Low levels of a power-law potential, bounded by tangent power laws

In the continuum in three dimensions, H = −∇² + V(r) (ħ = 1, mass ½), with V(r) = √r. A level (n,ℓ) has n radial nodes and angular momentum ℓ. Bound (0,0), (0,1), (1,0), (0,2), (1,2), (0,4), (2,1), (1,3) and (3,0), with errors relative to each level's kinetic energy.

Bounds are rounded outwards (lower ones down, upper ones up). Errors and gaps come from the printed numbers.

Here V′ = 0.5/√r is positive, and V″ = −0.25/r^(3/2). If V is a convex function of h(r), each tangent c + a h lies below V and bounds every level from below, by min–max. Concavity gives upper bounds. Any contact radius t is valid. The tables round the best t, and give the tangent's a and c, the level in the potential a h, and the bound that results. Errors are measured from the middle of the node count's intervals, in the last table.

For h = −1/r, rV″ + 2V′ = 0.75/√r is positive, so V is convex in h. Then a = 0.5t^(3/2) and c = 1.5√t. The Coulomb levels give E ≥ c − 0.25a²/N², with N = n + ℓ + 1. This is best where t³V′ = 0.5t^(5/2) equals 2N².
level | N | t | a | c | level of a h | lower | error
(0,0) | 1 | 1.74 | 1.14761 | 1.9786 | −0.3293 | 1.649 | 50%
(0,1) | 2 | 3 | 2.598 | 2.5981 | −0.4219 | 2.176 | 27%
(1,0) | 2 | 3 | 2.598 | 2.5981 | −0.4219 | 2.176 | 73%
(0,2) | 3 | 4.2 | 4.3037 | 3.0741 | −0.5145 | 2.559 | 19%
(1,2) | 4 | 5.3 | 6.101 | 3.4533 | −0.5816 | 2.871 | 40%
(0,4) | 5 | 6.3 | 7.9064 | 3.7650 | −0.6251 | 3.139 | 11%
(2,1) | 4 | 5.3 | 6.101 | 3.4533 | −0.5816 | 2.871 | 63%
(1,3) | 5 | 6.3 | 7.9064 | 3.7650 | −0.6251 | 3.139 | 33%
(3,0) | 4 | 5.3 | 6.101 | 3.4533 | −0.5816 | 2.871 | 84%

For h = r², rV″ − V′ = −0.75/√r is negative, so V is concave in h. Then a = 0.25/t^(3/2) and c = 0.75√t. The oscillator gives E ≤ c + M√a, with M = 4n + 2ℓ + 3. This is best where t³V′ = 0.5t^(5/2) equals 0.5M².
level | M | t | a | c | level of a h | upper | error
(0,0) | 3 | 2.4 | 0.06724 | 1.1619 | 0.7779 | 1.940 | 29%
(0,1) | 5 | 3.6 | 0.03660 | 1.4230 | 0.9566 | 2.380 | 17%
(1,0) | 7 | 4.7 | 0.024535 | 1.6260 | 1.0965 | 2.723 | 34%
(0,2) | 7 | 4.7 | 0.024535 | 1.6260 | 1.0965 | 2.723 | 12%
(1,2) | 11 | 6.8 | 0.014099 | 1.9558 | 1.3061 | 3.262 | 23%
(0,4) | 11 | 6.8 | 0.014099 | 1.9558 | 1.3061 | 3.262 | 7.7%
(2,1) | 13 | 7.8 | 0.0114762 | 2.0946 | 1.3927 | 3.488 | 31%
(1,3) | 13 | 7.8 | 0.0114762 | 2.0946 | 1.3927 | 3.488 | 19%
(3,0) | 15 | 8.7 | 0.0097423 | 2.2122 | 1.4805 | 3.693 | 35%

For h = ln r, rV″ + V′ = 0.25/√r is positive, so V is convex in h. Then a = 0.5√t and c = √t − 0.5√t ln(t). By scaling, E ≥ c + a[ε − ½ ln a], where ε is a node-count bound for −∇² + ln r.
level | ε | t | a | c | level of a h | lower | error
(0,0) | 1.0443 | 2 | 0.7071 | 0.9241 | 0.8610 | 1.785 | 13%
(0,1) | 1.6411 | 3.3 | 0.90830 | 0.7322 | 1.5343 | 2.266 | 7.5%
(1,0) | 1.8474 | 3.9 | 0.98742 | 0.6310 | 1.8304 | 2.461 | 18%
(0,2) | 2.0133 | 4.4 | 1.0488 | 0.5437 | 2.0866 | 2.630 | 5.2%
(1,2) | 2.3874 | 6 | 1.22474 | 0.2550 | 2.7998 | 3.054 | 11%
(0,4) | 2.4971 | 6.5 | 1.2748 | 0.1634 | 3.0285 | 3.191 | 3.3%
(2,1) | 2.4909 | 6.5 | 1.274755 | 0.16342 | 3.02056 | 3.183 | 16%
(1,3) | 2.5797 | 7 | 1.322876 | 0.0716 | 3.2275 | 3.299 | 8.7%
(3,0) | 2.5957 | 7.1 | 1.3323 | 0.0532 | 3.2671 | 3.320 | 19%

For h = r, V″ = −0.25/r^(3/2) is negative, so V is concave in h. Then a = 0.5/√t and c = 0.5√t. By scaling, E ≤ c + ε a^(2/3), where ε is a node-count bound for −∇² + r.
level | ε | t | a | c | level of a h | upper | error
(0,0) | 2.3382 | 2.2 | 0.33710 | 0.7416 | 1.1325 | 1.875 | 11%
(0,1) | 3.3613 | 3.5 | 0.267261 | 0.93541 | 1.39465 | 2.331 | 6.6%
(1,0) | 4.088 | 4.4 | 0.23837 | 1.0488 | 1.5716 | 2.621 | 14%
(0,2) | 4.2482 | 4.6 | 0.23313 | 1.0724 | 1.6092 | 2.682 | 4.6%
(1,2) | 5.6298 | 6.5 | 0.19612 | 1.2748 | 1.9004 | 3.176 | 8.9%
(0,4) | 5.7945 | 6.7 | 0.19317 | 1.2942 | 1.9363 | 3.231 | 2.9%
(2,1) | 6.2077 | 7.3 | 0.18506 | 1.3509 | 2.0159 | 3.367 | 12%
(1,3) | 6.3322 | 7.4 | 0.18380 | 1.3601 | 2.0470 | 3.408 | 7.5%
(3,0) | 6.7868 | 8.1 | 0.17568 | 1.4230 | 2.1289 | 3.552 | 14%

A validated node count gives the true levels. They are shown with the gap between the best bounds above and the uncertified kinetic energy and mean radius:
level | E between | envelope gap | ⟨T⟩ | ⟨r⟩
(0,0) | 1.8333 and 1.8334 | 25% | 0.367 | 2.28
(0,1) | 2.3004 and 2.3005 | 14% | 0.460 | 3.50
(1,0) | 2.5506 and 2.5507 | 31% | 0.510 | 4.45
(0,2) | 2.6575 and 2.6576 | 9.8% | 0.532 | 4.63
(1,2) | 3.1203 and 3.1204 | 20% | 0.624 | 6.51
(0,4) | 3.2123 and 3.2124 | 6.2% | 0.642 | 6.70
(2,1) | 3.2858 and 3.2859 | 28% | 0.657 | 7.33
(1,3) | 3.3575 and 3.3576 | 16% | 0.672 | 7.49
(3,0) | 3.4521 and 3.4522 | 34% | 0.690 | 8.16

Of the eight steps between these levels in order of energy, the envelopes prove (0,0) < (0,1), (0,1) < (1,0), (1,0) < (0,2), (0,2) < (1,2) and (1,2) < (0,4). Convexity in −1/r itself (Baumgartner–Grosse–Martin) puts (1,0) above (0,1), (2,1) above (1,2), (1,3) above (0,4) and (3,0) above (2,1), in fact by 0.25, 0.17, 0.15 and 0.17. Concavity in r² puts (1,0) below (0,2), (1,2) below (0,4) and (2,1) below (1,3), in fact by 0.11, 0.092 and 0.072.